A one-dimensional cluster A₃BC with contact forces

The real line holds three bosons A of mass 5, one particle B of mass 3 and one particle C of mass 5. H = Σpᵢ²/2mᵢ + Σgᵢⱼδ(xᵢ − xⱼ) over ten pairs (ħ = 1), where g(AA) = −2, g(AB) = −1, g(AC) = −1 and g(BC) = −2. Is A₃BC stable, and where is the bottom E of its spectrum?

Decimal bounds, including those on the margin of stability, are rounded outwards (lower ones down, upper ones up). Percentages come from the printed bounds.

A pair of reduced mass μ has the cusp exp(−κ|x|), with κ = −μg: κ(AA) = 2 × 5/2 = 5, κ(AB) = 1 × 15/8 = 15/8, κ(AC) = 1 × 5/2 = 5/2 and κ(BC) = 2 × 15/8 = 15/4. So A₂ is bound at −½ × 5 × 2 = −5, AB is bound at −½ × 15/8 × 1 = −15/16, AC is bound at −½ × 5/2 × 1 = −5/4 and BC is bound at −½ × 15/4 × 2 = −15/4.

Hall–Post: the internal kinetic energy is the sum of the pairs' relative ones with weights (mᵢ + mⱼ)/23, and each weight divides that pair's energy. That gives E ≥ −3 × 5/(10/23) − 3 × (15/16)/(8/23) − 3 × (5/4)/(10/23) − (15/4)/(8/23) = −7935/128 ≥ −61.9922.

Barta: E is at least the least Hψ/ψ of any positive ψ. The product ψ of the ten cusps cancels every δ, and decays in each gap at the rate a = Σκ of the pairs spanning it. With vᵢ = −∂ᵢ ln ψ/mᵢ, the ten orderings up to reflection have
ordering | a | v | Hψ/ψ = −Σ½mv² | probability, rounded to sum to 1
AAABC | 115/8, 75/4, 105/8, 45/4 | −23/8, −7/8, 9/8, 5/8, 9/4 | −2495/64 | 0.1364
AAACB | 115/8, 75/4, 105/8, 75/8 | −23/8, −7/8, 9/8, 3/4, 25/8 | −2675/64 | 0.1637
AABAC | 115/8, 75/4, 165/8, 45/4 | −23/8, −7/8, −5/8, 15/8, 9/4 | −2855/64 | 0.0868
AABCA | 115/8, 75/4, 165/8, 115/8 | −23/8, −7/8, −5/8, 5/4, 23/8 | −3055/64 | 0.0680
AACAB | 115/8, 75/4, 20, 75/8 | −23/8, −7/8, −1/4, 17/8, 25/8 | −3115/64 | 0.1074
AACBA | 115/8, 75/4, 20, 115/8 | −23/8, −7/8, −1/4, 15/8, 23/8 | −3115/64 | 0.0701
ABAAC | 115/8, 20, 165/8, 45/4 | −23/8, −15/8, −1/8, 15/8, 9/4 | −3035/64 | 0.0814
ABACA | 115/8, 20, 165/8, 115/8 | −23/8, −15/8, −1/8, 5/4, 23/8 | −3235/64 | 0.0637
ACAAB | 115/8, 165/8, 20, 75/8 | −23/8, −5/4, 1/8, 17/8, 25/8 | −3235/64 | 0.0977
BAAAC | 75/8, 20, 165/8, 45/4 | −25/8, −17/8, −1/8, 15/8, 9/4 | −3035/64 | 0.1248
The least value, in ABACA and ACAAB, proves E ≥ −3235/64 ≥ −50.5469. The probabilities go as 1/Πa, and averaging with their unrounded values gives E ≤ −45.8530.

The v need not be a gradient. Squaring ∂ᵢ + mᵢvᵢ proves E ≥ −max Σ½mv² whenever the separation speeds of two neighbours, before and after their exchange, add up to at least −2g: 4 for AA, 2 for AB, 2 for AC and 4 for BC. The optimum rounds to this, with v reversed and negated in mirror images.
ordering | v | Σ½mv²
AAABC | −3.04, −1.04, 0.96, 0.85, 2.6 | 46.09575
AAACB | −3, −1, 1, 1.02, 3.27 | 46.14035
AABAC | −2.95, −0.95, −0.39, 1.72, 2.4 | 46.03665
AABCA | −2.88, −0.88, −0.53, 1.38, 2.7 | 46.07935
AACAB | −2.87, −0.87, −0.05, 1.93, 3.08 | 46.0326
AACBA | −2.84, −0.84, −0.2, 1.89, 2.74 | 46.15515
ABAAC | −2.86, −1.67, −0.23, 1.77, 2.33 | 46.1691
ABACA | −2.77, −1.76, −0.11, 1.25, 2.69 | 45.8554
ACAAB | −2.74, −1.15, 0.03, 2.03, 3.02 | 46.06035
BAAAC | −2.97, −2.16, −0.16, 1.84, 2.25 | 46.0796
In AAACB, for instance, AA has 2 × 2 = 4, AC has 0.02 + 1.98 = 2 with AACAB and CB has 2.25 + 1.75 = 4 with AAABC. Hence E ≥ −46.1691.

For an upper bound, let the rate in a gap depend freely on the two groups that it separates: a = 14.4 for A–A₂BC, 9.3 for B–A₃C, 11.8 for C–A₃B, 19.1 for A₂–ABC, 19.7 for AB–A₂C, 20.5 for AC–A₂B and 14.3 for BC–A₃.
ordering | probability, rounded to sum to 1 | v | Σ½mv² | contacts Σga
AAABC | 0.1221 | −2.88, −0.94, 0.96, 5/6, 2.36 | 40.21 | −28.8 − 38.2 − 14.3 − 23.6 = −104.9
AAACB | 0.1549 | −2.88, −0.94, 0.96, 1, 3.1 | 42.16 | −28.8 − 38.2 − 14.3 − 18.6 = −99.9
AABAC | 0.0852 | −2.88, −0.94, −7/15, 1.74, 2.36 | 44.76 | −28.8 − 19.1 − 20.5 − 11.8 = −80.2
AABCA | 0.0698 | −2.88, −0.94, −7/15, 1.22, 2.88 | 47.73 | −28.8 − 19.1 − 41 − 14.4 = −103.3
AACAB | 0.1124 | −2.88, −0.94, −0.12, 2.08, 3.1 | 48.21 | −28.8 − 19.1 − 19.7 − 9.3 = −76.9
AACBA | 0.0726 | −2.88, −0.94, −0.12, 53/30, 2.88 | 48.40 | −28.8 − 19.1 − 39.4 − 14.4 = −101.7
ABAAC | 0.0826 | −2.88, −53/30, −0.16, 1.74, 2.36 | 46.97 | −14.4 − 19.7 − 41 − 11.8 = −86.9
ABACA | 0.0677 | −2.88, −53/30, −0.16, 1.22, 2.88 | 49.94 | −14.4 − 19.7 − 20.5 − 14.4 = −69
ACAAB | 0.1048 | −2.88, −1.22, 0.16, 2.08, 3.1 | 49.75 | −14.4 − 20.5 − 39.4 − 9.3 = −83.6
BAAAC | 0.1279 | −3.1, −2.08, −0.16, 1.74, 2.36 | 46.79 | −9.3 − 39.4 − 41 − 11.8 = −101.5
The unrounded entries give E ≤ −45.9674, and sums of 3, 8 and 24 such functions, with identical particles told apart and then symmetrized, give −45.9825, −46.0081 and −46.0199 (2.6 s).

Against E ≤ −46.0199, relative gaps are 35% for Hall–Post, 9.8% for Barta and 0.12% for the unrounded v, whose bound is −46.0762 (20 ms). Uncertified, the optimum's multipliers (and the trial state) give probability 0.145 (0.150) to AAACB, 0.134 (0.132) to BAAAC and 0.109 (0.116) to AAABC, the trial state's three likeliest orderings, while ⟨δ⟩ is 7.71 (7.69) for AA, 5.29 (5.28) for AB, 6.12 (6.14) for AC and 5.83 (5.80) for BC.

The same bound on the fragments gives thresholds of at least −29.4922 for B + A₃C, at least −27.2695 for C + A₃B, −95/4 for BC + A₃, at least −20.0771 for A + A₂BC, at least −12.5766 for A₂ + ABC, at least −10.3533 for AB + A₂C and at least −9.6115 for AC + A₂B. So A₃BC is stable, by at least 16.5277, or about 36% of |E|.